Six s and d bosons between the U(5) and SU(3) limits: the lowest L = 2 level

In the interacting boson model of a nucleus, six bosons occupy one s and five d states. With n_d the number of d bosons, d̃_m = (−1)^m d_(−m) and T_k = [d† × d̃] coupled to rank k,
H = 4 n_d − Q·Q − n_d², Q = d†s + s†d̃ − (√7/2) T₂,
in units of the quadrupole strength. Bound E, the lowest energy with angular momentum L = 2.

After allowing for any numerical error, bounds are rounded outwards (lower ones down, upper ones up), and gaps come from the printed numbers. In the pair matrices, diagonal elements are rounded down, and the others away from zero.

Q is a generator of SU(3), and Q·Q = C/2 − 3L(L + 1)/8, with the Casimir C = λ² + μ² + λμ + 3λ + 3μ. So at L = 2, H = f − 0.5 C, with f = 4 n_d − n_d² + 2.25, and E is at least the sum of the parts' minima. This L allows the d-boson seniorities τ = 1, 2, 4, 5 with n_d = τ, τ + 2, …, and f is least at n_d = 6, τ = 2. With C ≤ 12·15 (at λ = 12, μ = 0), E ≥ −9.75 − 90 ≥ −99.75.

H is also a sum over 15 pairs, once one-body terms are shared among 5 partners. On the pair states (s², d²) of spin 0, (sd, d²) of spin 2 and d² of spin 4, the pair Hamiltonian, rounded so that its lowest eigenvalues can only fall, is [−2, −4.4722; −4.4722, −5.4], [−2.95, 3.7417; 3.7417, −1.15] and −2.9, with lowest eigenvalues ≥ −8.4845, −5.8985 and −2.9. So E ≥ 15·(−8.4845) ≥ −127.27. Fixing ⟨L·L⟩ = 6 gives −95.53. That optimum is no state, since its unrounded moments give ⟨|d†s − s†d̃|²⟩ ≈ −30 and ⟨T₃·T₃⟩ ≈ −7.2.

Squares of one-body operators can't be negative, so they can be subtracted from H first, as can any multiple of L·L − 6, which vanishes in this sector. The best choice, rounded, is O₁†·O₁ + 0.304 (L·L − 6), with O₁ = −0.35 d†s + 0.47 s†d̃ + 0.04 (√7/2) T₂. The pair matrices become [−2.1234, −3.7365; −3.7365, −2.4551], [−3.7039, 3.7327; 3.7327, −0.0223] and −6.0311, with lowest eigenvalues ≥ −6.0295, −6.0251 and −6.0311. So E ≥ 15·(−6.0311) ≥ −90.47. Unrounded, the bound is −90.42. Reoptimized, it falls to −91.90 without the squares of rank 2, while any other one kind can be left out to these digits.

The lowest L = 2 states of the three symmetry limits, and diagonalization (41 states), give upper bounds. The relaxations' moments are uncertified.
source | bound on E | ⟨n_d⟩ | ⟨n_d²⟩ | ⟨Q·Q⟩
U(5) vibrator | ≤ −34.74 | 1.00 | 1.00 | 37.75
O(6) γ-soft rotor | ≤ −62.24 | 2.43 | 7.43 | 64.54
SU(3) rotor | ≤ −88.21 | 3.73 | 15.38 | 87.75
diagonalization | ≤ −88.79 | 4.04 | 17.85 | 87.11
with squares (30 ms) | ≥ −90.42 | 4.05 | 19.40 | 87.21
pairs and L·L (20 ms) | ≥ −95.53 | 4.05 | 24.28 | 87.44
So −90.42 ≤ E ≤ −88.79, with the lower bound from the unrounded squares, which aren't printed. Relative to the quadrupole energy 87.11, the gaps are 13% for the separate Casimirs, 7.7% for pairs with ⟨L·L⟩ fixed and 1.9% with squares.

Two lower bounds and the upper bound, for even L up to 8:
L | Casimirs | with squares | E ≤
0 | −102.00 | −92.24 | −90.81
2 | −99.75 | −90.42 | −88.79
4 | −94.50 | −86.17 | −84.14
6 | −86.25 | −79.46 | −77.00
8 | −75.00 | −70.29 | −67.60
E(2) − E(0) lies between 0.39 and 3.45, and the ratio [E(4) − E(0)]/[E(2) − E(0)] between 1.75 and 17.11.